The transverse-field Ising model on a 10-site fragment of the face-centred cubic lattice, at Γ = 3

With Pauli matrices on 10 sites, H = C − Γ Σ Xᵢ and C = Σ J ZᵢZⱼ over 16 bonds:
J = −1 on 1–3, 1–5, 2–4, 2–7, 2–8, 3–5, 4–6, 4–7, 4–8, 5–9, 6–8, 6–9, 7–8, 8–9, 8–10, 9–10
Bound the lowest energy E₀.

Bounds are rounded outwards (lower ones down, upper ones up), and the values g(b) are rounded down before they are summed. Errors come from the printed bounds.

C is least, −16, in 2 configurations, such as all up. So −16 − 10×3 = −46 ≤ E₀ ≤ −30, the energy with every X = 1. Give each site half of its bonds' energy, of size at most ½Σ|J|. Xᵢ anticommutes with that, so E₀ ≥ −3×√(3² + 1²) − 4×√(3² + 1.5²) − 2×√(3² + 2²) − √(3² + 3²) ≥ −34.357.

No off-diagonal element is positive, so E₀ ≥ min Hψ/ψ over configurations, for any ψ > 0 (Barta). Take ψ = r^(C/2) with r = 0.838. If flipping site i raises C by 2bᵢ, then Hψ/ψ = Σ g(bᵢ) with g(b) = −b/2 − 3×0.838ᵇ, which is at least −4.039 at b = 6, −3.48 at 4, −3.266 at 3, −3.107 at 2, −3.014 at 1, −3 at 0, −3.08 at −1, −3.273 at −2, −3.598 at −3, −4.084 at −4, −5.663 at −6. The worst configuration at each value of C:
C | configurations | down spins of the worst | Hψ/ψ
−16 | 2 | {} | g(6) + 2g(4) + 4g(3) + 3g(2) ≥ −33.384
−14 | 2 | {1,3,5} | g(6) + g(4) + 3g(3) + 4g(2) + g(1) ≥ −32.759
−12 | 8 | {1} | g(6) + 2g(4) + 3g(3) + g(2) + g(1) + g(0) + g(−2) ≥ −33.191
−10 | 18 | {5} | g(6) + g(4) + 3g(3) + 2g(2) + 2g(0) + g(−3) ≥ −33.129
−8 | 26 | {9} | 2g(4) + 2g(3) + 2g(2) + 2g(1) + g(0) + g(−4) ≥ −32.818
−6 | 60 | {1,2,3,4,6,7,8,9} | 2g(4) + 3g(3) + 3g(0) + g(−2) + g(−3) ≥ −32.629
−4 | 104 | {8} | g(3) + 4g(2) + 3g(1) + g(0) + g(−6) ≥ −33.399
−2 | 140 | {1,3,5,8} | 3g(2) + 4g(1) + 2g(0) + g(−6) ≥ −33.04
0 | 190 | {1,8} | 2g(2) + 4g(1) + 2g(0) + g(−2) + g(−6) ≥ −33.206
2 | 226 | {5,8} | g(2) + 3g(1) + 4g(0) + g(−3) + g(−6) ≥ −33.41
4 | 176 | {1,3,4,9} | g(2) + 2g(1) + 3g(0) + g(−1) + g(−3) + 2g(−4) ≥ −32.981
6 | 66 | {1,2,3,4,8,9} | g(1) + 4g(0) + 2g(−2) + 3g(−3) ≥ −32.354
8 | 6 | {1,3,4,8,9} | 2g(0) + 2g(−1) + 4g(−2) + 2g(−3) ≥ −32.448
So Barta's bound is E₀ ≥ −33.41.

The eigenvector certifies −31.84556 ≤ E₀ ≤ −31.84555. It has mean X ≈ 0.91, and weight ≈ 0.040 on the 2 minima of C. Optimized Barta and Rayleigh bounds, with sizes counted after symmetry, and errors from that upper end relative to the 1.84555 that it gains below −30:
  log ψ ∝ C (1 parameter): −33.395 (84%) and −31.795 (2.7%)
  a weight per bond (13 parameters): −32.903 (57%) and −31.803 (2.3%)
  + ZᵢZⱼ at distance 2 (23 parameters, 0.1 s): −32.249 (22%) and −31.8419 (0.20%)
  + all ZᵢZⱼ (30 parameters, 0.1 s): −32.149 (16%) and −31.8427 (0.15%)
  + any function of each bᵢ (41 parameters, 0.3 s): −31.898 (2.8%) and −31.84545 (<0.01%)
Minimizing ⟨H⟩ subject only to ⟨O†O⟩ ≥ 0 needs no enumeration. It gives −31.993 (8.0%; 98 moments) with O spanned by 1 and single Paulis, −31.993 (8.0%; 228 moments) with bond ZZ too and −31.8469 (0.073%; 1347 moments, 2 s) with all bond strings.

The two simple lower bounds at other fields, each retuned:
Γ | anticommutation ≥ | r | Barta ≥ | E₀ ≤
0.25 | −16.22 | 0.53 | −16.41 | −16.10
1 | −19.09 | 0.682 | −19.20 | −17.77
10 | −101.44 | 0.9493 | −100.85 | −100.43